Rotating before bounding: the Majorana–Hubbard model on a tree of six sites

The γᵢ are Hermitian, with γᵢγⱼ + γⱼγᵢ = 2δᵢⱼ, and act on 8 states, of both fermion parities. A string is a Hermitian product such as iγ₁γ₂, and squares to 1. Enclose the lowest eigenvalue E₀ of
  (a) H = 2iγ₁γ₂ + 2iγ₂γ₃ + 2iγ₃γ₄ + 2iγ₃γ₅ + 2iγ₅γ₆ + 2γ₂γ₃γ₅γ₆ − γ₃γ₄γ₅γ₆
  (b) H = 2iγ₁γ₂ + iγ₂γ₃ + 2iγ₃γ₄ − iγ₃γ₅ − iγ₅γ₆ − 2γ₁γ₂γ₃γ₅ − 2γ₂γ₃γ₅γ₆ + 3γ₃γ₄γ₅γ₆

Bounds, including intermediate ones, are rounded outwards (lower ones down, upper ones up). Percentages come from the rounded numbers as printed.

(a) A sum Σ aP of mutually anticommuting strings squares to Σ a², so it is at least −√(Σ a²). Splitting the terms into such groups,
  2iγ₁γ₂ + 2γ₂γ₃γ₅γ₆ ≥ −√(4 + 4) = −2√2
  2iγ₂γ₃ + 2iγ₃γ₄ + 2iγ₃γ₅ ≥ −√(4 + 4 + 4) = −2√3
  2iγ₅γ₆ − γ₃γ₄γ₅γ₆ ≥ −3 (term by term)
and E₀ ≥ −3 − 2√2 − 2√3 ≥ −9.2926.

A unitary U = exp(iθG/2) keeps the spectrum but changes this bound, so G and θ can be chosen to improve it. A string P that anticommutes with G becomes U†PU = cP + i·sPG, where c = cos θ and s = sin θ. G = γ₂γ₄γ₅γ₆ with c = 0.6, s = −0.8 sends
  2iγ₁γ₂ → (6i/5)γ₁γ₂ + 1.6γ₁γ₄γ₅γ₆, 2iγ₂γ₃ → (6i/5)γ₂γ₃ − 1.6γ₃γ₄γ₅γ₆, 2iγ₃γ₄ → (6i/5)γ₃γ₄ + 1.6γ₂γ₃γ₅γ₆, 2iγ₃γ₅ → (6i/5)γ₃γ₅ − 1.6γ₂γ₃γ₄γ₆, 2γ₂γ₃γ₅γ₆ → 1.2γ₂γ₃γ₅γ₆ − (8i/5)γ₃γ₄, −γ₃γ₄γ₅γ₆ → −0.6γ₃γ₄γ₅γ₆ − (4i/5)γ₂γ₃
and gives H′ = (6i/5)γ₁γ₂ + 1.6γ₁γ₄γ₅γ₆ + (2i/5)γ₂γ₃ − 2.2γ₃γ₄γ₅γ₆ − (2i/5)γ₃γ₄ + 2.8γ₂γ₃γ₅γ₆ + (6i/5)γ₃γ₅ − 1.6γ₂γ₃γ₄γ₆ + 2iγ₅γ₆.

Grouping again,
  (6i/5)γ₁γ₂ + 1.6γ₁γ₄γ₅γ₆ ≥ −2
  (2i/5)γ₂γ₃ − (2i/5)γ₃γ₄ ≥ −0.566
  (6i/5)γ₃γ₅ + 2iγ₅γ₆ ≥ −2.333
  −1.6γ₂γ₃γ₄γ₆ + 2.8γ₂γ₃γ₅γ₆ − 2.2γ₃γ₄γ₅γ₆ ≥ −3.904
so E₀ ≥ −8.803.

For an upper bound, use the original H and start from the state with iγ₁γ₂ = iγ₃γ₄ = iγ₅γ₆ = −1. Apply U in turn for
  G = iγ₂γ₄, c₁ = 3/5, s₁ = 4/5
  G = iγ₃γ₆, c₂ = 12/13, s₂ = 5/13
Only products of the fixed strings have nonzero means in the starting state, so ⟨iγ₁γ₂⟩ = ⟨γ₃γ₄γ₅γ₆⟩ = −c₁ = −3/5, ⟨iγ₂γ₃⟩ = −s₁c₂ = −48/65, ⟨iγ₃γ₄⟩ = −c₁c₂ = −36/65, ⟨iγ₃γ₅⟩ = −s₂ = −5/13, ⟨iγ₅γ₆⟩ = −c₂ = −12/13, ⟨γ₂γ₃γ₅γ₆⟩ = −s₁ = −4/5. This gives ⟨H⟩ = 2·(−3/5) + 2·(−48/65) + 2·(−36/65) + 2·(−5/13) + 2·(−12/13) + 2·(−4/5) + 3/5 = −37/5 = −7.4.

Hence −8.803 ≤ E₀ ≤ −7.4, a gap of 19% of the trial energy's depth below the spectrum's mean (at 0). Numerically (uncertified) E₀ ≈ −7.4029, so the lower bound has over 99% of the slack.

(b) Grouping the terms,
  iγ₂γ₃ + 3γ₃γ₄γ₅γ₆ ≥ −√(1 + 9) = −√10
  2iγ₃γ₄ − 2γ₁γ₂γ₃γ₅ − 2γ₂γ₃γ₅γ₆ ≥ −√(4 + 4 + 4) = −2√3
  −iγ₃γ₅ − iγ₅γ₆ ≥ −√(1 + 1) = −√2
  2iγ₁γ₂ ≥ −2
and E₀ ≥ −2 − √2 − 2√3 − √10 ≥ −10.0406.

G = iγ₂γ₄ with c = 0.6, s = −0.8 sends
  2iγ₁γ₂ → (6i/5)γ₁γ₂ + (8i/5)γ₁γ₄, iγ₂γ₃ → (3i/5)γ₂γ₃ − (4i/5)γ₃γ₄, 2iγ₃γ₄ → (6i/5)γ₃γ₄ + (8i/5)γ₂γ₃, −2γ₁γ₂γ₃γ₅ → −1.2γ₁γ₂γ₃γ₅ + 1.6γ₁γ₃γ₄γ₅, −2γ₂γ₃γ₅γ₆ → −1.2γ₂γ₃γ₅γ₆ + 1.6γ₃γ₄γ₅γ₆, 3γ₃γ₄γ₅γ₆ → 1.8γ₃γ₄γ₅γ₆ + 2.4γ₂γ₃γ₅γ₆
and gives H′ = (6i/5)γ₁γ₂ + (8i/5)γ₁γ₄ + (11i/5)γ₂γ₃ + (2i/5)γ₃γ₄ − iγ₃γ₅ − iγ₅γ₆ − 1.2γ₁γ₂γ₃γ₅ + 1.6γ₁γ₃γ₄γ₅ + 1.2γ₂γ₃γ₅γ₆ + 3.4γ₃γ₄γ₅γ₆.

Grouping again,
  (6i/5)γ₁γ₂ + 1.2γ₂γ₃γ₅γ₆ ≥ −1.698
  (11i/5)γ₂γ₃ + 1.6γ₁γ₃γ₄γ₅ + 3.4γ₃γ₄γ₅γ₆ ≥ −4.355
  (8i/5)γ₁γ₄ + (2i/5)γ₃γ₄ − 1.2γ₁γ₂γ₃γ₅ ≥ −2.04
  −iγ₃γ₅ − iγ₅γ₆ ≥ −1.415
so E₀ ≥ −9.508.

For an upper bound, use the original H and start from the state with iγ₁γ₂ = iγ₄γ₆ = −1, iγ₃γ₅ = 1. Apply U in turn for
  G = iγ₂γ₄, c₁ = 24/25, s₁ = −7/25
  G = iγ₁γ₃, c₂ = 24/25, s₂ = −7/25
Then ⟨iγ₁γ₂⟩ = ⟨γ₃γ₄γ₅γ₆⟩ = −c₁c₂ = −576/625, ⟨iγ₂γ₃⟩ = c₁s₂ = −168/625, ⟨iγ₃γ₄⟩ = −s₁s₂ = −49/625, ⟨iγ₃γ₅⟩ = c₂ = 24/25, ⟨iγ₅γ₆⟩ = 0, ⟨γ₁γ₂γ₃γ₅⟩ = c₁ = 24/25, ⟨γ₂γ₃γ₅γ₆⟩ = −s₁c₂ = 168/625. This gives ⟨H⟩ = 2·(−576/625) − 168/625 + 2·(−49/625) − 24/25 − 2·(24/25) − 2·(168/625) + 3·(−576/625) = −8.4512.

Hence −9.508 ≤ E₀ ≤ −8.4512, a gap of 13% of the trial energy's depth below the spectrum's mean (at 0). Numerically E₀ ≈ −8.5036, so the lower bound has 95% of the slack.